6 to 35 fermions held together by a logarithmic potential

N identical fermions move in the three-dimensional continuum at zero total momentum, with H = Σpᵢ²/2m + Σv(rᵢⱼ) over all pairs and v(r) = ln r. Units are ħ = m = 1. They have three spin states. Bound the bottom E of the spectrum when these hold 3 + 2 + 1, 8 + 8 + 5 or 18 + 14 + 3 particles.

Bounds are rounded outwards (lower ones down, upper ones up), with each boson energy in the summary rounded up. Gaps come from the printed numbers.

Pairs. At zero total momentum H is the sum over pairs of ap² + v with a = 2/N (Hall–Post), so an even pair is above that operator's lowest even level, and an odd pair above its lowest odd one. Even pairs outnumber odd ones by at most Σ(column − row) over the Young diagram whose columns are the spin populations.
Stars. H is also half the sum, over each choice of a central particle, of the others moving independently around it in ap² + v with a = 1/(N − 1) (Lévy-Leblond). They must fill its levels by Pauli's rule. Let Fₙ be the sum of the lowest n states; labels such as 1p count the levels within a partial wave. A spin state with n particles then contributes [(N − n)Fₙ + nFₙ₋₁]/2.
Upper bounds come from determinants of oscillator orbitals, the lowest being exp(−r²/2s), filled in the order x, y, z, xx, xy, xz, yy, …. With Q quanta, their internal kinetic energy is (Q + (3/2)(N − 1))/2s, and their potential energy is a sum of Talmi integrals Iₖ, the means of v in the densities r²ᵏ exp(−r²/2s). As v is concave in r², any tangent α + λr² lies above it, and that solvable problem bounds E from the same side (envelope theory).

N = 3 + 2 + 1. At a = 1/3 the even and odd levels are at least 0.495 and 1.091. The diagram gives 0, so on average at least 7.5 of the 15 pairs are odd, and E ≥ 7.5 × 0.495 + 7.5 × 1.091 ≥ 11.89. At a = 1/5 the lowest states are at or above 0.239 (1s) and 0.836 (1p ×3), so E ≥ 1.5 F₃ + 3.5 F₂ + 3.5 F₁ = 1.5 × 1.911 + 3.5 × 1.075 + 3.5 × 0.239 ≥ 7.46. The determinant has Q = 3 and ⟨H⟩ = 5.25/s + 7I₀ + 7I₁ + I₂. At s = 0.7, I₀, I₁, … ≈ 0.1865, 0.5198, 0.7198, so ⟨H⟩ ≈ 7.500 + 5.664 and E ≤ 13.17. The tangent at r = 1.72 has α ≈ 0.04232 and λ ≈ 0.1690, so E ≤ 15α + 10.5√(12λ) ≤ 15.59.

N = 8 + 8 + 5. At a = 2/21 the even and odd levels are at least −0.1314 and 0.4654. The diagram gives −48, so at least 129 of the 210 pairs are odd, and E ≥ 81 × (−0.1314) + 129 × 0.4654 ≥ 49.39. At a = 1/20 the lowest states are at or above −0.4536 (1s), 0.1432 (1p ×3), 0.3495 (2s) and 0.5154 (1d ×5), so E ≥ 13 F₈ + 8 F₇ + 8 F₅ + 2.5 F₄ = 13 × 1.8717 + 8 × 1.3563 + 8 × 0.3255 + 2.5 × (−0.0240) ≥ 37.72. The determinant has Q = 27 and ⟨H⟩ = 28.5/s + (409/8)I₀ + (203/2)I₁ + (29/8)I₂ + (161/4)I₃ + (27/2)I₄. At s = 0.271, I₀, I₁, … ≈ −0.2880, 0.04533, 0.2453, 0.3882, 0.4993, so ⟨H⟩ ≈ 105.17 + 13.13 and E ≤ 118.30. The tangent at r = 1.24 has α ≈ −0.2849 and λ ≈ 0.3252, so E ≤ 210α + 57√(42λ) ≤ 150.83.

N = 18 + 14 + 3. At a = 2/35 the even and odd levels are at least −0.3868 and 0.2100. The diagram gives −227, so at least 411 of the 595 pairs are odd, and E ≥ 184 × (−0.3868) + 411 × 0.2100 ≥ 15.1. At a = 1/34 the lowest states are at or above −0.7189 (1s), −0.1221 (1p ×3), 0.0842 (2s), 0.2501 (1d ×5), 0.3877 (2p ×3) and 0.5209 (1f ×7), so E ≥ 8.5 F₁₈ + 9 F₁₇ + 10.5 F₁₄ + 7 F₁₃ + 16 F₃ + 1.5 F₂ = 8.5 × 4.0171 + 9 × 3.4962 + 10.5 × 1.9335 + 7 × 1.4126 + 16 × (−0.9631) + 1.5 × (−0.8410) ≥ 79.1. The determinant has Q = 68 and ⟨H⟩ = 59.5/s + ⟨V⟩. At s = 0.2, ⟨H⟩ ≈ 297.50 + 8.82 and E ≤ 306.4. The tangent at r = 1.18 has α ≈ −0.3345 and λ ≈ 0.3591, so E ≤ 595α + 119√(70λ) ≤ 397.7.

Summary. The first bound puts every pair in the even level. The gap is between the best lower bound and the upper one, relative to the trial state's kinetic energy.
N | no Pauli rule | parity | stars | upper bound | gap
3 + 2 + 1 | 7.42 | 11.89 | 7.46 | 13.17 | 17% (parity)
8 + 8 + 5 | −27.60 | 49.39 | 37.72 | 118.30 | 66% (parity)
18 + 14 + 3 | −230.2 | 15.1 | 79.1 | 306.4 | 76% (stars)
Subtracting the energy of a Gaussian state of as many bosons proves that antisymmetry costs at least 11.89 − 7.78 = 4.11 for N = 6, 49.39 + 22.70 = 72.09 for N = 21 and 79.1 + 216.3 = 295.4 for N = 35.